Limits on short-range order in an alloy on the stretched triangular lattice

The infinite stretched triangular lattice consists of the integer points (x, y) with x + y even, with metric R² = x² + 5y². A fraction θ of the sites hold solute atoms (n = 1), and the rest host atoms (n = 0). Each symmetry class of pairs has a mean P = ⟨nᵢnⱼ⟩ and a Warren–Cowley parameter α = (P − θ²)/(θ − θ²).

class | R² | example | pairs per site
1 | 4 | (0,0) to (2,0) | 1
2 | 6 | (0,0) to (1,1) | 2
3 | 14 | (0,0) to (3,1) | 2

Bound α₃ from both sides, over all arrangements with (θ, α₁, α₂) = (1/2, 0.05, −0.4), (2/5, −0.3, −0.2), (2/5, 0.1, −0.6), (1/3, 0.2, 0.2) or (1/6, −0.1, 0).

An inequality that holds in every state of a small cluster can be averaged over all the cluster's symmetry images. That makes it a linear constraint on the moments (θ, P₁, P₂, P₃) in any configuration, periodic or not. Below, a, b, c, … are the values on a cluster's sites, in order, and brackets give the classes of their pairs. Coexisting domains of periodic structures attain any weighted mean of their moments.

For (1/2, 0.05, −0.4), P = (1 + α)/4.
Trivially P₁ ≥ 0, so α₁ ≥ −1. Let I be solute atoms only where x − y ≡ 0 mod 4 (2-site cell), with moments (1/2, 0, 1/4, 1/4). Pure I attains it.
On the pair a (0,0), b (2,0) [in class 1], L₁ = ⟨b(1−a)⟩ = θ − P₁ ≥ 0.
P₁ = θ − L₁ ≤ 1/2, so α₁ ≤ 1. Let II be the pure host, with moments (0, 0, 0, 0). Let III be the pure solute, with moments (1, 1, 1, 1). The mixture (1/2) II + (1/2) III attains it.

Now fix α₁ = 0.05, so that P₁ = 21/80.
On the triangle a (0,0), b (2,0), c (1,1) [ab in class 1; ac, bc in 2], the integer N = a+b+c has ⟨N⟩ = 3θ and ⟨N²⟩ = 3θ + 2P₁ + 4P₂, so (N−1)(N−2) ≥ 0 gives L₂ = 1 − 3θ + P₁ + 2P₂ ≥ 0.
P₂ = (3θ + L₂ − 1 − P₁)/2 ≥ 19/160, so α₂ ≥ −21/40. Let IV be solute atoms only where x ≡ 0 mod 2 (2-site cell), with moments (1/2, 1/2, 0, 0). The mixture (19/40) I + (21/40) IV attains it.
On the sites of L₂, (a+b−c)(a+b−c−1) ≥ 0 gives L₃ = θ + P₁ − 2P₂ ≥ 0.
P₂ = (θ + P₁ − L₃)/2 ≤ 61/160, so α₂ ≤ 21/40. The mixture (21/80) II + (19/40) I + (21/80) III attains it.

Now fix α₂ = −0.4, so that P₁ = 21/80 and P₂ = 3/20.
On (−2,0), (0,0), (1,1) [ab in 1; bc in 2; ac in 3], (a+b+c−1)(a+b+c−2) ≥ 0 gives L₄ = 1 − 3θ + P₁ + P₂ + P₃ ≥ 0.
P₃ = 3θ + L₄ − 1 − P₁ − P₂ ≥ 7/80, so α₃ ≥ −13/20. Let V be solute atoms only where x ≡ 0, 1, 2 mod 6 (6-site cell), with moments (1/2, 1/6, 1/3, 0). The mixture (7/20) I + (3/16) V + (37/80) IV attains it.
On the sites of L₄, (b+c−a)(b+c−a−1) ≥ 0 gives L₅ = θ − P₁ + P₂ − P₃ ≥ 0.
P₃ = θ − P₁ + P₂ − L₅ ≤ 31/80, so α₃ ≤ 11/20. Let VI be solute atoms only where x ≡ 0 mod 3 (3-site cell), with moments (1/3, 0, 0, 1/3). Let VII be host atoms only where x ≡ 0 mod 3 (3-site cell), with moments (2/3, 1/3, 1/3, 2/3). The mixture (1/16) II + (21/80) VI + (9/40) IV + (9/20) VII attains it. These bounds on α₃ span 60% of a lone pair's range, −1 to 1.

For (2/5, −0.3, −0.2), P = (4 + 6α)/25, so P₁ = 11/125 and P₂ = 14/125.
On the parallelogram a (0,0), b (2,0), c (−1,1), d (1,1) [ab, cd in 1; ac, ad, bd in 2; bc in 3], N = a+b+c+d has ⟨N⟩ = 4θ and ⟨N²⟩ = 4θ + 4P₁ + 6P₂ + 2P₃, so (N−1)(N−2) ≥ 0 gives L₆ = 1 − 4θ + 2P₁ + 3P₂ + P₃ ≥ 0.
P₃ = 4θ + L₆ − 1 − 2P₁ − 3P₂ ≥ 11/125, so α₃ ≥ −3/10. Let VIII be solute atoms only at (0,0), with periods (4,0), (2,2) (4-site cell), with moments (1/4, 0, 0, 0). Let IX be solute atoms only where x ≡ 0, 1 mod 5 (5-site cell), with moments (2/5, 0, 1/5, 0). The mixture (44/125) VIII + (3/25) IX + (44/125) I + (22/125) IV attains it.
On the sites of L₄, (a+b−c)(a+b−c−1) ≥ 0 gives L₇ = θ + P₁ − P₂ − P₃ ≥ 0.
P₃ = θ + P₁ − P₂ − L₇ ≤ 47/125, so α₃ ≤ 9/10. The mixture (14/125) II + (66/125) VI + (12/125) I + (33/125) VII attains it. These bounds on α₃ span 72% of a lone pair's range, −2/3 to 1.

For (2/5, 0.1, −0.6), P = (4 + 6α)/25, so P₁ = 23/125 and P₂ = 2/125.
P₃ = 4θ + L₆ − 1 − 2P₁ − 3P₂ ≥ 23/125, so α₃ ≥ 1/10. The mixture (8/125) VIII + (63/125) VI + (8/125) I + (46/125) IV attains it.
P₃ = θ − P₁ + P₂ − L₅ ≤ 29/125, so α₃ ≤ 3/10. The mixture (2/125) II + (3/5) VI + (42/125) IV + (6/125) VII attains it. These bounds on α₃ span 12% of a lone pair's range, −2/3 to 1. They rule out α₃ = 0.

For (1/3, 0.2, 0.2), P = (1 + 2α)/9, so P₁ = 7/45 and P₂ = 7/45.
Trivially P₃ ≥ 0, so α₃ ≥ −1/2. The mixture (13/45) II + (4/45) VIII + (7/15) V + (7/45) IV attains it.
P₃ = θ − P₁ + P₂ − L₅ ≤ 1/3, so α₃ ≤ 1. The mixture (7/15) II + (1/15) VI + (7/15) VII attains it. These bounds on α₃ span 100% of a lone pair's range, −1/2 to 1.

For (1/6, −0.1, 0), P = (1 + 5α)/36, so P₁ = 1/72 and P₂ = 1/36.
Trivially P₃ ≥ 0, so α₃ ≥ −1/5. The mixture (5/12) II + (1/2) VIII + (1/12) V attains it.
P₃ = θ + P₁ − P₂ − L₇ ≤ 11/72, so α₃ ≤ 9/10. The mixture (41/72) II + (1/3) VI + (1/18) I + (1/24) VII attains it. These bounds on α₃ span 92% of a lone pair's range, −1/5 to 1.

The searches whose results were kept took under 0.01 s, with candidate clusters and inequalities already listed.